Sums of squares for the three-spin Ising chain in a transverse field

Each site n ∈ ℤ has a spin ½, with Pauli matrices Xₙ, Yₙ, Zₙ, and

H = Σₙ [−XₙXₙ₊₁Xₙ₊₂ − 2 Zₙ].

Bound the ground-state energy per site, e, by writing H as a constant plus squares.

Bounds are rounded outwards (lower ones down, upper ones up), but values after ≈ are rounded to the nearest. Gaps come from the printed numbers.

Term by term, e ≥ −3. Anticommuting terms do better: (−X₁X₂X₃ − 2Z₁)² = 5, so e ≥ −√5 ≥ −2.237.

A square A†A has a nonnegative mean, and a Pauli string's lies in [−1, 1]. Write ≃ for equality once summed over translates.
A = 4 − 2Z₂ − 2Z₃ − 2X₁X₂X₃ − X₁Y₂Y₃ + X₂Y₃Y₄ has A†A = 30 − 16Z₂ − 16Z₃ + 4Z₂Z₃ − 16X₁X₂X₃ − 8X₁Y₂Y₃ + 8X₂Y₃Y₄ ≃ 30 − 32Z₁ + 4Z₁Z₂ − 16X₁X₂X₃.
B = 6 − 3Z₃ − 3Z₃Z₄ − 2X₁X₂X₃ − X₁Y₂Y₃ + X₂Y₃Y₄ has B†B = 60 − 36Z₃ + 18Z₄ − 4Z₂Z₃ − 36Z₃Z₄ − 24X₁X₂X₃ − 12X₁Y₂Y₃ + 6X₂X₃X₄ + 12X₂Y₃Y₄ ≃ 60 − 18Z₁ − 40Z₁Z₂ − 18X₁X₂X₃.
The summand of H is then ≃ (5/89) A†A + (1/178) B†B − 180/89 − (9/89) Z₁, so e ≥ −180/89 − 9/89 = −189/89 ≈ −2.1236.

Matrix-product states of bond dimension χ give e ≤ −2.041 (χ = 2), −2.08583 (χ = 4) and −2.08584 (χ = 8 to 32). From its unrounded means, the best has ⟨A†A⟩ = 0.493 and ⟨B†B⟩ = 0.97. With their weights these contribute 0.0277 + 0.0054 = 0.0331 to its excess of about 0.0378 over −189/89, and the leftover strings the rest. The best product state found has −2.00000, which puts the correlation energy at about 0.08584. Gaps to −2.08584 below are fractions of that.

A semidefinite program finds the best squares built from all strings, of limited length, in a window of sites, with leftover terms of H bounded by their size:

most factors | most sites spanned | window | strings | e ≥ | gap | time
1 | 1 | 4 | 13 | −3 | 11× | 0.02 s
1 | 1 | 12 | 37 | −3 | 11× | 0.02 s
2 | 2 | 4 | 40 | −2.112 | 30% | 0.03 s
2 | 2 | 10 | 112 | −2.0907 | 5.7% | 0.09 s
2 | 3 | 6 | 100 | −2.0934 | 8.8% | 0.07 s
3 | 3 | 4 | 112 | −2.104 | 21% | 0.05 s
3 | 3 | 6 | 208 | −2.0930 | 8.3% | 0.2 s
2 | 3 | 10 | 184 | −2.0878 | 2.3% | 0.2 s
3 | 3 | 8 | 304 | −2.08660 | 0.89% | 0.9 s
3 | 3 | 12 | 496 | −2.08606 | 0.26% | 6 s
3 | 4 | 6 | 397 | −2.0930 | 8.3% | 0.5 s
4 | 4 | 6 | 640 | −2.0930 | 8.3% | 2 s

So −2.08606 ≤ e ≤ −2.08584. The lower bound comes from the row (3, 3, 12), by a separate certificate that is not printed. The row (2, 3, 10) falls from −2.0878 to −2.0898 when the squares may not use Xₙ anywhere, −2.0893 without Yₙ, −2.0891 without XₙXₙ₊₁, −2.0883 without YₙXₙ₊₁, −2.0883 without XₙYₙ₊₁, −2.0881 without YₙZₙ₊₁, −2.0881 without ZₙYₙ₊₁ and −2.0880 without XₙZₙ₊₁. Other strings, which it uses no more than these, were not tested.

uncertified mean | best row's optimum | trial state
XₙXₙ₊₁Xₙ₊₂ | 0.179 | 0.177
Zₙ | 0.954 | 0.954
ZₙZₙ₊₁ | 0.966 | 0.967